Closed-walk bounds for the Kitaev model on a 1/4-depleted diamond lattice, K = (1, 1, 3, 3)

Spins 1/2, with their three Pauli matrices Γ, sit on an infinite diamond lattice with 1/4 of its sites removed. Its 3D cell has six sites (A1 to A4, B1, B2), and B2(0,0,−1) is B2 shifted by (0,0,−1) cells. Each cell's nine bonds form four symmetry classes:
class 1, K₁ = 1: A1–A2, A3–A4 (making dimers)
class 2, K₂ = 1: B1–B2(0,0,−1) (making dimers)
class 3, K₃ = 3: A1–B2, A2–B1, A3–B1, A4–B2 (making three-site paths)
class 4, K₄ = 3: A1–A3(0,1,0), A2–A4(1,0,0) (making dimers)
A site uses a different Γ for each of its bonds in H = Σ K ΓᵢΓⱼ. Bound the ground-state energy per site, e, without assuming a flux sector.

Bounds are rounded outwards (lower ones down, upper ones up). Gaps come from the printed bounds.

Kitaev's mapping turns H into free Majorana fermions with conserved bond signs uᵢⱼ = −uⱼᵢ = ±1. For the best signs, e = −⟨|ε|⟩/2, averaged over the eigenvalues ε of Mᵢⱼ = iKuᵢⱼ. Row sums show |ε| ≤ 7. The moments μₙ = ⟨εⁿ⟩ count closed walks, and odd loops cancel against their reverses. Let w₁, w₂, w₃ be the mean product of iu around these loops, from −1 (π flux) to 1:
w₁: A1–A2–B1–A3–A4–B2, one hexagon a cell
w₂: A1–A2–A4(1,0,0)–B2(1,0,0)–A1(1,0,0)–A3(1,1,0)–A4(1,1,0)–A2(0,1,0)–B1(0,1,0)–A3(0,1,0), one decagon a cell
w₃: A1–B2–B1(0,0,1)–A2(0,0,1)–A1(0,0,1)–A3(0,1,1)–B1(0,1,1)–B2(0,1,0)–A4(0,1,0)–A3(0,1,0), two decagons a cell
With ΣK² = 19 at A1 and 19 at B1,
  μ₂ = 19
  μ₄ = 559
  μ₆ = 18631 + 162w₁
  μ₈ = 661087 + 16416w₁
  μ₁₀ = 24383719 + 1135080w₁ + 21870w₂ + 4860w₃

Cauchy–Schwarz gives e ≥ −√μ₂/2 ≥ −2.1795. An even polynomial that touches t = |ε| from above at 3 and 6 uses more:
  32076 + 6075t² − 108t⁴ + t⁶ − 26244t = (t − 3)²(t − 6)²(99 + 18t + t²) ≥ 0.
Averaging gives 26244⟨|ε|⟩ ≤ 105760 + 162w₁, which is at most 105922, at w₁ = 1. So e ≥ −52961/26244 > −2.0181.

For a trial sector, take u = 1 along each bond as listed, but −1 on A3–B1, repeated in every cell. Then w₁ = 1, w₂ = 1 and w₃ = 1, and this sector has μ₄ = 559 and μ₆ = 18793. Hölder's inequality gives e ≤ −√(μ₂³/μ₄)/2 ≤ −1.7514, and polynomials under |ε| of degree 8, 12, 16, 20 and 32 give −1.8804, −1.9182, −1.9370, −1.9457 and −1.9564. An uncertified band sum is −1.9626.

Any even polynomial above |ε| on [0, 7] bounds e from below once every loop is given its worst flux. A linear program picks one of each degree, and Sturm's theorem checks it. The last two columns describe the uncertified optimum, and like the gap they use the loop relations.
degree | loop types | e ≥ | with loop relations | relative gap to −1.9564 | touches at t | w₁, w₂, w₃
2 | 0 | −2.1795 | −2.1795 | 11% | 4.4 | –
4 | 0 | −2.0744 | −2.0744 | 6.0% | 3.5, 7.0 | –
6 | 1 | −2.0139 | −2.0139 | 2.9% | 2.5, 5.9 | 1
8 | 1 | −1.9967 | −1.9967 | 2.1% | 2.2, 5.4, 7.0 | 1
10 | 3 | −1.9830 | −1.9830 | 1.4% | 1.8, 4.7, 6.3 | 1, 1, 1
12 | 5 | −1.9780 | −1.9776 | 1.1% | 1.6, 4.3, 6.1, 7.0 | 1, 1, −1
14 | 15 | −1.9735 | −1.9732 | 0.86% | 1.4, 3.8, 5.6, 6.6 | 1, 1, 1
16 | 25 | −1.9718 | −1.9710 | 0.75% | 1.3, 3.5, 5.2, 6.3, 7.0 | 1, 1, 1
18 | 70 | −1.9699 | −1.9689 | 0.64% | 1.2, 3.1, 4.7, 6.0, 6.7 | 1, 1, 1
20 | 169 | −1.9691 | −1.9676 | 0.57% | 1.1, 2.9, 4.5, 5.8, 6.5, 7.0 | 1, 1, 1
The 6896 loop relations at degree 20 are among the linear inequalities that follow when two loops' signs fix that of a third.

The best lower bound is the table's entry for degree 20 with loop relations, from a separate polynomial that isn't printed. So −1.9676 ≤ e ≤ −1.9564. The 0.0112 between the bounds is too wide for this energy argument to fix the sign of w₁, w₂ or w₃.